Is there a gap in a qubit chain with the moves 010 ↔ 100 and 011 ↔ 110?

Each site of an infinite chain has the states |0⟩, |1⟩, and H = Σhᵢ, where hᵢ acts on 3 consecutive sites as P₁ + 2P₂ + P₃, with orthogonal projectors on
P₁: |010⟩ − 2|100⟩
P₂: |011⟩ − 3|110⟩
P₃: |001⟩
Bound Δ, the infimum of the positive spectrum over all finite defects and domain walls between zero-energy states.

All bounds are rounded outwards (lower ones down, upper ones up). The percentage width comes from the printed bounds, as does the percentage after “at least”, which is rounded down.

The moves conserve the count N(1). Up to period 3, the repeating patterns on which no term acts are 0 and 1.

Upper bounds. H maps a finite defect in such patterns only to other shapes and positions of it, and any positive level among these is at least Δ (z is the Bloch phase per step, tried at ±1). A search of hundreds of defects for low levels gave these examples:
- …000 1 000… only hops, in steps of 1. On it 5H = 10 − 2z − 2z⁻¹. At z = 1 this is 6/5.
- …111 0 111… only hops, in steps of 2. On it 5H = 10 − 3z − 3z⁻¹. At z = 1 this is 4/5.

On 4 sites, h₁+h₂ splits the strings on which it acts into connected classes:
0001: 1
0010 0100 1000: [[6,−2,0], [−2,5,−2], [0,−2,4]]/5, eigenvalues 2/5, 1, 8/5
0011 0110 1010 1100: [[6,−3,0,0], [−3,10,0,−3], [0,0,1,−2], [0,−3,−2,13]]/5, characteristic polynomial 125x⁴ − 750x³ + 1375x² − 795x + 81, eigenvalues 0.128, 0.835, 1.97, 3.07
0101 1001: [[1,−2], [−2,9]]/5, characteristic polynomial 5x² − 10x + 1, eigenvalues (5 − 2√5)/5, (5 + 2√5)/5
0111 1101 (and 1 more with this spectrum): [[1,−3], [−3,9]]/5, eigenvalues 0, 2

On 5 sites, h₁+h₂+h₃ has these classes:
00001: 1
00010 00100 01000 10000: [[6,−2,0,0], [−2,10,−2,0], [0,−2,5,−2], [0,0,−2,4]]/5, characteristic polynomial (x − 1)(25x³ − 100x² + 112x − 32), eigenvalues 0.439, 1, 1.28, 2.28
00011 00110 01010 01100 10010 10100 11000: [[6,−3,0,0,0,0,0], [−3,15,0,−3,0,0,0], [0,0,2,−2,−2,0,0], [0,−3,−2,14,0,0,−3], [0,0,−2,0,10,−2,0], [0,0,0,0,−2,5,−2], [0,0,0,−3,0,−2,13]]/5, eigenvalues 0.221, 0.809, 1.00, 1.98, …
00101 01001 10001: [[6,−2,0], [−2,10,−2], [0,−2,9]]/5, eigenvalues 1, 8/5, 12/5
00111 01101 10101 11001: [[6,−3,0,0], [−3,10,0,−3], [0,0,1,−2], [0,−3,−2,18]]/5, characteristic polynomial 125x⁴ − 875x³ + 1800x² − 1130x + 132, eigenvalues 0.150, 0.850, 2.15, 3.85
01011 01110 10011 10110 11010 11100: [[2,−3,−2,0,0,0], [−3,10,0,0,−3,0], [−2,0,10,−3,0,0], [0,0,−3,10,0,−3], [0,−3,0,0,10,−2], [0,0,0,−3,−2,13]]/5, eigenvalues 0.0937, 1.28, 1.44, 2.36, …
01111 11011 11110: [[1,−3,0], [−3,10,−3], [0,−3,9]]/5, eigenvalues 0, 7/5, 13/5
10111 11101: [[1,−3], [−3,9]]/5, eigenvalues 0, 2

A short certificate, checked exactly, is M = 0.05{h₁,h₂} + 0.6{h₂,h₃} + 0.35{h₃,h₄} + 0.47{h₁,h₃} + 0.53{h₂,h₄} + {h₁,h₄} + ΣᵢΣ_P aᵢ(P) g(P) Pᵢ ≥ 0, where h = Σg(P) P:
projector | g | a₁, a₂, a₃, a₄ | g − Σa
P₁ | 1 | 0.08, 0.4, 0.27, −0.11 | 0.36
P₂ | 2 | 0.15, 0.75, 0.55, 0.19 | 0.36
P₃ | 1 | 0.05, 0.35, 0.2, 0.04 | 0.36
The anticommutators have total weight 1 at each distance up to 3, as in H², and farther terms commute and have products ≥ 0. So the translates of M add up to at most H² − 0.36H, and Δ ≥ 0.36.

Lower bounds. Let εₘ be the least nonzero level of m consecutive terms with open ends. Terms more than 2 apart commute, so their products are ≥ 0, and ‖h‖ ≤ 2. Squaring the block and adding its translates, as Knabe did, then gives Δ ≥ (mεₘ − 2² × 2)/(m − 2), which no length below makes positive. More flexibly, a semidefinite program makes Σᵢⱼhᵢhⱼ/(m − |i − j|) − γΣhᵢ/m + Y⊗1 − 1⊗Y ≥ 0 on the block, where Y acts on the excited states of m − 1 terms, within each class of strings that they connect. Over all translates Y cancels and only distant products are missing, so H² ≥ γH and Δ ≥ γ.
m | largest matrix | εₘ ≥ | in the class of | unknowns in Y | γ | seconds
3 | 7 | 0.0937 | 01011 | 22 | 0.330 | 0.05
4 | 13 | 0.0946 | 010111 | 80 | 0.449 | 0.06
5 | 24 | 0.0932 | 0101111 | 283 | 0.679 | 0.1
6 | 46 | 0.0933 | 01011111 | 1015 | 0.783 | 0.7
7 | 86 | 0.0931 | 010111111 | 3714 | 0.799999 | 8
8 | 166 | 0.0931 | 0101111111 | – | not run | 0.1
9 | 314 | 0.0931 | 01011111111 | – | not run | 0.2

What mattered at m = 6. Each version of that inequality is limited by a worst block state (uncertified), whose products at distance 0, 1, … add up to about the best γ, in units of its energy. With Y = 0 it has 50, 46, 3, 1, <1, ≈0% of its energy on successive terms, whereas Y forces equal shares.
version | % of its energy in the leading parts of h | products by distance | γ
Y = 0 | P₁: 51, P₃: 47, P₂: 2 | 1.020, −1.030, −0.092, ≈0, ≈0, ≈0 | none
no products beyond distance 2 | P₁: 72, P₂: 17, P₃: 11 | 1.173, −1.242, 0.460 | 0.390
full | P₁: 73, P₂: 16, P₃: 11 | 1.161, −1.287, 0.547, 0.078, 0.206, 0.078 | 0.783

So 0.799999 ≤ Δ ≤ 4/5, a width of under 0.001% of the upper bound. The level ε₉ ≤ 0.0932, with 49, 49, 1, 1, <1, ≈0, ≈0, ≈0, ≈0% of its energy on successive terms, lies at least 88% below Δ: the ends put it inside the bulk gap.